Dicke model of 20 + 20 qubits with a direct dipole coupling

Qubits with Pauli matrices X, Y, Z form groups of N = 20 and 20, and Σₛ sums over group s. They couple to an untruncated mode through q = a + a† and yₛ = ΣₛXᵢ/√Nₛ. In units of a's quantum,
H = a†a + 0.75Σ₁Zᵢ + Σ₂Zᵢ + 0.2qy₁ + 0.2qy₂ + 0.25y₂².
Enclose the ground energy E over all spin sectors, and ⟨q²⟩.

Bounds and percentage ranges are rounded outwards (lower ends down, upper ends up). Gaps and percentage errors come from the printed numbers.

With |A|² = A†A, a†a = |a − a†|²/4 + q²/4 − 1/2, so the commuting coordinates x = (q, y₁, y₂) have the potential xᵀKx/4, with K = [1, 0.4, 0.4; 0.4, 0, 0; 0.4, 0, 1]. The qubits' splittings are Δ = 1.5, 2. If each group were an oscillator (Holstein–Primakoff), the squared frequencies would be the eigenvalues of diag(1, 1.5, 2)(K + diag(0, 1.5, 2)), so z³ − 9.25z² + 21.19z − 11.34 = 0 and z ≈ 0.776, 2.41, 6.06. The unrounded roots estimate E as (Σ√z − 4.5)/2 − 35 ≈ −34.802085. A product state with ⟨X⟩ = 0, 0, and each mode in its best Gaussian state, gives E ≤ −34.750000. Ritz's method on 7936 permutation-symmetric states about it gives E ≤ −34.801333, a gain of C ≈ 0.0513.

From below, subtract |A|²/4 for one operator A on each mode and each qubit, as if the ground state were a Gaussian in x.
For a: A = (a − a†) + 0.965q + 0.164y₁ + 0.118y₂. Its commutator leaves (0.965 − 1)/2 = −0.0175.
For a qubit of group 1: A = −icY + 1.227(X − y₁/√20) + (0.2q + 1.215y₁ − 0.006y₂)/√20. Its own X has the weight 1.227 + (1.215 − 1.227)/20 = 1.2264, so c = 1.5/1.2264 ≈ 1.22309198 makes the commutator supply 0.75Z. In the sum over the group, Σ(X − y/√N)² = N − y² and its cross terms cancel, so the group costs 20(c² + 1.227²)/4 ≤ 15.007415.
For a qubit of group 2: A = −icY + 1.401(X − y₂/√20) + (0.167q − 0.007y₁ + 1.716y₂)/√20. Its own X has the weight 1.401 + (1.716 − 1.401)/20 = 1.41675, so c = 2/1.41675 ≈ 1.41168167, and the cost is 20(c² + 1.401²)/4 ≤ 19.778231.
Let W's rows be the linear forms in x that end each A. What is left of K is
K + diag(0, 1.227², 1.401²) − WᵀW = [0.000886, −0.000091, 0.000758; −0.000091, 0.002359, −0.00005; 0.000758, −0.00005, 0.004185].
That is positive semidefinite, with the nonzero pivots 8.9e-4, 0.0023, 0.0035, so E ≥ −0.0175 − 15.007415 − 19.778231 = −34.803146.

With more digits, and with parts of W left out:
restriction | lower bound | gap/C | time
no x in the mode's A (adiabatic) | −35.275 | 9.2 | 10 ms
W diagonal | −35.218 | 8.1 | 10 ms
no q in the qubits' A | −34.851 | 0.97 | 10 ms
no y in the mode's A | −34.817 | 0.31 | 9 ms
no restriction | −34.801373 | 7.8e-4 | 10 ms
The oscillator estimate is too low by 1.3% to 1.5% of C.

Re-optimized squares give H + 0.01q² ≥ −34.790707 and H − 0.01q² ≥ −34.812294. Subtracting E ≤ −34.801333 and dividing shows 1.0626 ≤ ⟨q²⟩ ≤ 1.0961 in the ground state, where a's vacuum has 1.

With one thing changed, and C taken afresh in each row:
change | product state's energy (⟨X⟩ = 0) | oscillator estimate | E | gap/C
mode–qubit couplings × 0.25 | −34.750000 | −34.776852 | [−34.776037, −34.776015] | 8.5e-4
× 0.5 | −34.750000 | −34.781702 | [−34.780908, −34.780884] | 7.8e-4
× 0.75 | −34.750000 | −34.789995 | [−34.789236, −34.789207] | 7.4e-4
× 1.5 | −34.75000 | −34.84042 | [−34.83982, −34.83969] | 0.0014
× 2 | −34.75000 | −34.90887 | [−34.90818, −34.90755] | 0.0040
each N × 4 | −139.750000 | −139.802085 | [−139.801912, −139.801898] | 2.7e-4
each N × 20 | −699.7500000 | −699.8020852 | [−699.8020546, −699.8020479] | 1.3e-4